Proving the ground-state spin of a C₈H₈ non-Kekulé diradical with one pentagon as the repulsion varies

The molecule is C₈H₈, with the SMILES [CH2]C([CH2])=C1C=CC=C1. Its eight carbons, numbered in that order, have one π orbital each, and the eight bonds are 1–2–3, 4–5–6–7–8, 2–4 and 4–8. The Hamiltonian is H = −t Σ hᵢⱼ + U Σ nᵢ↑nᵢ↓, where hᵢⱼ = Σσ (c†ᵢσ cⱼσ + h.c.) hops along a bond. Here t = 1, so energies are in units of t.

E(S) is the finite model's lowest energy with eight electrons and total spin S. Which spin is lowest at each point of 0.5 ≤ U ≤ 3?

Lower bounds are rounded down, intervals where the spin is proved are rounded inwards, and those that contain a crossing outwards. Percentages come from the printed intervals.

The Hückel levels are −2.211, −1.505, −0.618, −0.504, 0, 1.155, 1.618 and 2.064, so eight free electrons close a shell below a gap of 0.504. Values on a grid prove nothing in between, but each E is a minimum of functions linear in U, and so is concave. It therefore lies above the chord through any two lower bounds, between their points, and below the straight line ⟨H(U)⟩ of any one trial state, whose slope is that state's number of doubly occupied sites. The lower bounds below come from verified Cholesky factorizations (the numbers of multiplets are 1764 for S = 0 and 2352 for S = 1; 17 s in all), and the lines from the lowest state at each point, rounded upwards.

U | E(0) ≥ | line above E(0) | E(1) ≥ | line above E(1) | other spins ≥
0.5 | −8.6347 | −9.6394 + 2.0096U | −8.3063 | −9.1371 + 1.6619U | −6.6911
1.46 | −6.8429 | −9.3454 + 1.7142U | −6.8388 | −8.8721 + 1.3928U | −5.4789
1.5 | −6.7746 | −9.3248 + 1.7002U | −6.7834 | −8.855 + 1.3812U | −5.4330
2 | −6.0343 | −8.4467 + 1.2063U | −6.1289 | −8.6022 + 1.2368U | −4.8931
3 | −4.9680 | −7.7679 + 0.9334U | −5.0332 | −7.9115 + 0.9595U | −3.9988

The lines above E(1) from U = 2 and 3 meet at U ≈ 2.4908, at a height of −5.5216. The nearest rival chord, under E(0), is at −5.5110 there and clears both ends too, so S = 1 on that whole interval. Between U = 1.46 and 1.5, the chord under E(1) minus the line −9.3454 + 1.7142U above E(0) goes from 0.003868 to −0.0093, which gives S = 0 from 1.46 up to 1.471. Between U = 1.5 and 1.46, the chord under E(0) minus the line −8.855 + 1.3812U above E(1) goes from 0.0086 to −0.004452, which gives S = 1 from 1.5 down to 1.474. The points were chosen one at a time, each near the middle of a long stretch that was still open. Using every interval's chords and the lines from its two ends, they decide this much:

point added | proved | share of the range left open
0.5 and 3 | S = 0 on (0.5, 0.96); S = 1 on (2.88, 3) | 77%
2 | S = 0 on (0.5, 1.08); S = 1 on (1.82, 3) | 30%
1.5 | S = 0 on (0.5, 1.449); S = 1 on (1.483, 3) | 1.4%
1.46 | S = 0 on (0.5, 1.4717); S = 1 on (1.4737, 3) | 0.080%

The singlet and the triplet cross somewhere in 1.4717 ≤ U ≤ 1.4737. At U = 1.46 their lines' slopes are 1.7142 and 1.3928, so raising U favours the triplet.